Ground state of 11 particles with the Coulomb repulsion 1/r on a sphere under gravity

11 identical classical particles lie on the sphere ρ² + z² = 1, each with the energy U = 10(1 + z) (ρ is the distance from the z axis). Each of the 55 pairs adds v = 1/r, with r the straight-line distance. Enclose the lowest energy E₀ over all configurations.

Bounds are rounded outwards (lower ones down, upper ones up). Gaps come from the printed bounds.

The tangent in r² at r = 1.48 gives v ≥ 1.0135 − 0.15424r² (rounded outwards). All points lie in a ball of squared radius 1, so Σ_pairs r² ≤ 121, while U ≥ 0, and E₀ ≥ 37.0.

The best of 600 numerical descents (point group Cs), with its particles grouped by place on the meridian, and with distances and energies from the unrounded positions:
particles | ρ | z | azimuths φ (°) | nearest r | ΣU | Σv within
7 | 0.76 to 0.81 | −0.65 to −0.59 | 0 51 103 153 207 257 309 | 0.55 to 0.61 | 26.6571 | 20.5421
4 | 0.37 to 0.38 | −0.93 | 0 91 180 269 | 0.524 | 2.8615 | 10.3093
Pairs between rows add 34.0565. The total, verified and rounded up, gives E₀ ≤ 94.427.

Let K(x, x′) = Σ_m K_m(s, s′) cos m(φ − φ′), s being the place on the meridian. If each K_m is a positive semidefinite form in a few functions of s, then Σ_ij K, with i = j included, is a sum of squares. Subtracting it and sharing the one-body terms among the pairs gives E₀ ≥ 55 min [v − 2K(x, x′) + W(x) + W(x′)] with W = [U − K(x, x)]/10. With functions adapted to the trial configuration above, a semidefinite program picks K at sampled positions, and the minimum is then bounded rigorously on small cells that cover all positions. Its dual, the relaxed optimum, is a pair distribution that no configuration need have. The table gives its (uncertified) particle count and mean z in zones cut midway between the rows above. Gaps are relative to 11a|v′(a)| = 19.9, with a = 0.552 the median nearest distance.
functions for m = 0, 1, … | relaxed optimum | lower bound | gap | seconds
4 2 | 10.98 at −0.77, 0.02 at −0.94 | 83.4 | 55% | 5.3
5 3 2 | 9.79 at −0.72, 1.21 at −0.99 | 90.28 | 21% | 5.7
7 5 3 2 1 | 6.73 at −0.63, 4.27 at −0.92 | 93.605 | 4.1% | 6.9
9 7 6 5 3 2 1 | 7.15 at −0.63, 3.85 at −0.93 | 94.299 | 0.64% | 7.7
12 10 9 8 6 5 4 3 2 1 | 7.34 at −0.63, 3.66 at −0.93 | 94.354 | 0.37% | 15

A harmonic costs nothing on a thin ring where its own sum vanishes. On the trial's largest row, the unrounded angles give Σ_ij cos m(φ − φ′) = 0.002, 0.0007, 0.04, 0.07, 0.003, 0.06, 48.34, 0.15, 0.02 for m = 1 to 9. Of the best kernel's gap of 0.073 (with shares from unrounded values), 18% is the trial's Σ_ij K, led by m = 0 (9%), m = 3 (5%) and m = 4 (4%). Passing from sampled positions to whole cells loses 35%, and the rest is pairs above the minimum.

The number n of particles with z > cos(13π/16) ≈ −0.831 is 7 in the trial and 7.34 in the best kernel's relaxed optimum. Once n is fixed, pairs with two, one or no particles there can have separate minima. For n = 7 a new kernel gives 21 × 1.710692 + 28 × 1.716455 + 6 × 1.732243 ≥ 94.378. One more kernel is made for n = 0 to 6 together and one for n = 8 to 11 together (47 s in all), and each n takes the best bound from any kernel, the earlier ones included:
n | E, at least
0 to 4 | 94.797
5 | 94.665
6 | 94.518
7 | 94.378
8 | 94.360
9 | 94.455
10 to 11 | 94.524
Bounds above 94.427 rule out all but n = 7 and 8 for a ground state. In all, 94.360 ≤ E₀ ≤ 94.427, a gap of 0.34% against the tangent's 289%.